Gap of an XYZ ferromagnet at its factorizing field on the Shastry–Sutherland lattice

Spins ½ sit on the Shastry–Sutherland lattice (each site has 4 axial bonds and 1 diagonal bond). H sums a term h over the bonds: P + (2/3)Q on axial bonds and (1/2)P + (1/3)Q on diagonal bonds, where P projects on |↑↑⟩ − 3|↓↓⟩ and Q on the singlet. Bound the least nonzero level Δ in the limit of large tori.

All bounds are rounded outwards (lower ones down, upper ones up). The percentage width comes from the printed bounds.

In Pauli matrices, h = 5/12 − (19/60)XX′ − (1/60)YY′ + (1/12)ZZ′ − (1/5)(Z + Z′) on axial bonds and h = 5/24 − (19/120)XX′ − (1/120)YY′ + (1/24)ZZ′ − (1/10)(Z + Z′) on diagonal bonds. The two uniform products of |↑⟩ ± (√3/3)|↓⟩ have zero energy, and overlap by 1/2 per site.

Upper bounds. Call one ground state's spin 0 and the orthogonal spin 1. Then h on axial bonds gives 01 the energy 19/30 and 11 the energy 2/5, with amplitude −1/30 for 01 ↔ 10 and −√3/5 for 01 ↔ 11; h on diagonal bonds gives 01 the energy 19/60 and 11 the energy 1/5, with amplitude −1/60 for 01 ↔ 10 and −√3/10 for 01 ↔ 11. Waves of a few flips become orthogonal to both ground states on large tori. One flip spread evenly over all sites costs 4 × 3/5 + 1 × 3/10 = 27/10. The normalized uniform waves of one flip, two on axial bonds and two on diagonal bonds have the matrix [[27/10,−2√6/5,−√6/10], [−2√6/5,289/60,−1/15], [−√6/10,−1/15,79/15]], whose lowest level gives Δ ≤ 2.30. Bloch waves of all configurations within 1, 2, 3 moves of one flip (14, 68, 348 per cell, 0.1 s) give 2.30, 2.21, 2.19, and 75.8% of the best one's weight is on single flips. Allowing up to 4 moves gains nothing in the first 3 digits.

Lower bounds come from H² ≥ γH. In H², products of disjoint bonds are ≥ 0, and adjacent ones obey {h,h′} ≥ −c(h + h′), with c set by the worse parity sector of three spins:
axial then axial, on ↑↑↑, ↓↓↑, ↓↑↓, ↑↓↓: h + h′ = [[6,−9,0,−9], [−9,37,−10,0], [0,−10,20,−10], [−9,0,−10,37]]/30, {h,h′} = [[18,−117,180,−117], [−117,540,−370,181], [180,−370,200,−370], [−117,181,−370,540]]/900, c = 0.3433 ≤ 0.344
axial then diagonal, on ↑↑↑, ↓↓↑, ↓↑↓, ↑↓↓: h + h′ = [[9,−18,0,−9], [−18,64,−10,0], [0,−10,30,−20], [−9,0,−20,47]]/60, {h,h′} = [[18,−117,180,−117], [−117,540,−370,181], [180,−370,200,−370], [−117,181,−370,540]]/1800, c = 0.2429 ≤ 0.243
Also (2/3)h ≤ h² ≤ h on axial bonds and (1/3)h ≤ h² ≤ (1/2)h on diagonal bonds. So the weakest bonds, the axial ones, are left with γ = 2/3 − 6 × 0.344 − 2 × 0.243 ≈ −1.9, which proves nothing.

Knabe's argument squares the star of bonds at each site, which counts each adjacent pair once and each h² twice. The star of 5 has gap ≥ 0.298. Then the weakest bonds, the axial ones, are left with γ = 0.298 + 0.298 − 1 ≈ −0.40, which proves nothing.
The triangles of bonds have gap 23/30. Square each instead, correct the count of h², and pay c for the adjacent pairs left over. Then the weakest bonds, the axial ones, are left with γ = 1 × 23/30 − 5 × 0.344 − 1 × 0.243 ≈ −1.2, which proves nothing.

A semidefinite program instead splits H² − γH, sharing out its nearby products and each P and Q among clusters so that every cluster's operator is ≥ 0:
clusters added | shapes so far | unknown weights | Δ ≥ | seconds
three connected sites | 4 | 12 | fails (≈ −0.78) | 0.01
a site with its neighbours and all their mutual bonds | 5 | 38 | 0.466 | 0.09
loops of 3 and 4 sites | 6 | 42 | 0.678 | 0.1
all connected sets of 4 | 20 | 171 | 0.678 | 0.2
all connected sets of 5 | 72 | 1005 | 0.931 | 2
Without the products of disjoint bonds, the last row would give 0.314.

So 0.931 ≤ Δ ≤ 2.19, a width of 57% of the upper bound.